Weighted clusters for the SU(6) Heisenberg model on the bilayer kagome lattice, J = (1, 1)

SU(6) spins, each with six colours, sit on the infinite bilayer kagome lattice. Its 2D cell has six sites (A1 to A6), and A2(0,1) is A2 shifted by (0,1) cells. Each cell's 15 bonds form two symmetry classes:
class 1, J₁ = 1: A1–A2, A1–A2(0,1), A1–A3, A1–A3(−1,1), A2–A3, A2–A3(−1,0), A4–A5, A4–A5(−1,1), A4–A6, A4–A6(0,1), A5–A6, A5–A6(1,0) (in a layer, making separate nets)
class 2, J₂ = 1: A1–A4, A2–A6, A3–A5 (rungs, making dimers)
H = Σ J Pᵢⱼ counts each bond once. Pᵢⱼ swaps two sites' colours. Bound the ground-state energy per site, e.

Bounds are rounded outwards (lower ones down, upper ones up), and a tiny safety margin can shift even round values. Unless stated otherwise, gaps and percentages come from the printed numbers.

Let p₁, p₂ be the means of ⟨P⟩ over each class. Then e = 2p₁ + 0.5 p₂. The contents of Young diagrams with at most six rows show p₁ ≥ −1 on a bond and p₂ ≥ −1 on a bond. Multiplying by 2 and 0.5 and summing gives e ≥ −2.5000.

Any state bounds e from above. These repeat a unit along the given cell vectors, perhaps with commuting or disjoint gates on top, so that interval arithmetic can evaluate them on the infinite lattice.
optimized unit | repeated by | e ≤
six unentangled spins | (1,0) (0,1) | 10⁻⁶
one 6-site cluster | (1,0) (0,1) | −1.3333
one 6-site cluster joined by two 2-site gates | (1,0) (0,1) | −1.3333

For Anderson's cluster bound, spread one cell's total couplings, 12 for p₁ and 3 for p₂, over the matching terms in a cluster, to make an operator W. Averaged over its symmetry copies, ⟨W⟩ = 6e in the ground state, so e ≥ λ/6 for its lowest eigenvalue λ. The weights can be tuned, and other terms added with weights that cancel over equivalent places, since neither changes that average. These are four of 21 clusters tried with tuned weights, each the best trade-off of bound and simplicity in its size range, except III, picked as a weaker contrast:
I, a class-2 bond with one of its eight neighbours: A1, A4, A2
II, a class-1 bond with five of its seven neighbours: A1, A2, A3, A4, A6, A3(−1,0), A3(−1,1)
III, a class-1 triangle with four of its nine neighbours: A1, A2, A3, A4, A5, A1(0,−1), A3(−1,0)
IV, a class-1 triangle with six of its nine neighbours: A1, A2, A3, A4, A5, A1(1,−1), A3(−1,1), A2(1,0), A2(0,1)

The table has certified lower bounds on e, with the number of free weights in brackets. The gap is from a row's best bound to the best trial state's energy, relative to 1.7500, that state's depth below the infinite-temperature energy 5/12.
cluster | sites | bonds by class | equal weights | tuned weights | added pair terms | added three-site terms | gap | seconds
I | 3 | 1+1 | −2.5001 | none free | none free | not run | 67% | <0.1
II | 7 | 6+2 | −2.2559 | −2.2008 (3) | −2.1765 (5) | −2.1765 (10) | 48% | 0.5
III | 7 | 7+2 | −2.3320 | −2.2537 (4) | −2.1984 (5) | −2.1984 (11) | 49% | 0.5
IV | 9 | 10+2 | −2.0894 | −1.8970 (5) | −1.8686 (10) | not run | 31% | 2
On IV, tuned weights close 25% of the gap from −2.0894 and added pair terms 3.8%.

Number the sites of IV from 1 to 9. Each row's terms share its weight evenly.
for | terms | equal weight | mean in a ground state of that W | tuned weight
p₁ | 1–2, 2–3 | 2.4 | −0.842 | 1.37
p₁ | 1–3 | 1.2 | −0.444 | 3.74
p₁ | 1–7, 3–6 | 2.4 | −0.798 | 3.19
p₁ | 1–9, 3–8 | 2.4 | −0.798 | 3.19
p₁ | 4–5 | 1.2 | −0.772 | 0.85
p₁ | 6–8, 7–9 | 2.4 | −1.000 | −0.34
p₂ | 1–4, 3–5 | 3 | −0.942 | 3
Equal weights let p₁ be −1.000 on 6–8 but −0.444 on the equivalent 1–3. Tuning gives these two terms the weights −0.17 and 3.7, and both means become −0.746 in a mixture of the tuned W's lowest states. For the Young diagrams [2,2,2,1,1,1], [4,1,1,1,1,1], [3,2,1,1,1,1], [2,2,2,2,1], [3,2,2,1,1], W's lowest levels are −11.3835, −11.3724, −11.3000, −10.2059, −10.0706, and no other sector goes below the least of them. With these rounded weights, interval Cholesky factorization proves W ≥ −11.3836, so e ≥ −1.8973. The table's −1.8970 comes from a separate certificate, with the weights tuned to seven decimals.

That optimum still tells apart operators that the lattice makes equivalent. Added terms equalize the sets (a), (b) and (c) in turn.
set | added terms | mean just before its turn | weight
(a) | P on 1–5, 3–4 | −0.420 | 0.96
(a) | P on 2–4, 2–5 | −0.353 | −0.3
(a) | P on 4–7, 5–6 | −0.631 | −0.33
(a) | P on 4–9, 5–8 | −0.631 | −0.33
(b) | P on 1–8, 3–9 | −0.057 | 0.32
(b) | P on 2–6, 2–7 | −0.321 | −0.32
(c) | P on 1–6, 3–7 | −0.057 | 0.32
(c) | P on 2–8, 2–9 | −0.386 | −0.32
The seven earlier weights are now 2.5, 2.43, 3.69, 3.68, 0.06, −0.36, 3. With this rounding, W ≥ −11.2120, so e ≥ −1.8687, a gain of 0.0286. With unrounded weights, the three steps bring 55%, 14% and 31% of the gain. The table's −1.8686 comes from a separate certificate, with the weights tuned to seven decimals.

The best lower bound is the table's entry for IV with added pair terms, whose certificate isn't printed. So −1.8686 ≤ e ≤ −1.3333, which is 1.3333 to 1.8686 below the unentangled state's 0.
uncertified mean | optimum of cluster IV | best trial state | difference × coefficient in e
p₁ | −0.7007 | −0.4167 | 0.5680
p₂ | −0.9344 | −1.0000 | −0.0328
The last column adds up to 0.5352, which differs from cluster IV's gap of 0.5353 owing to rounding.

Retuning cluster II, without added terms, at other values of J₂ gives these bounds, beside its uncertified means:
J₂ | e ≥ | p₁ | p₂
0.25 | −2.0395 | −1.00 | −0.33
0.5 | −2.0839 | −0.99 | −0.38
0.75 | −2.1355 | −0.98 | −0.45
1.25 | −2.3055 | −0.85 | −0.96
1.5 | −2.4284 | −0.84 | −0.99
2 | −2.6774 | −0.84 | −1.00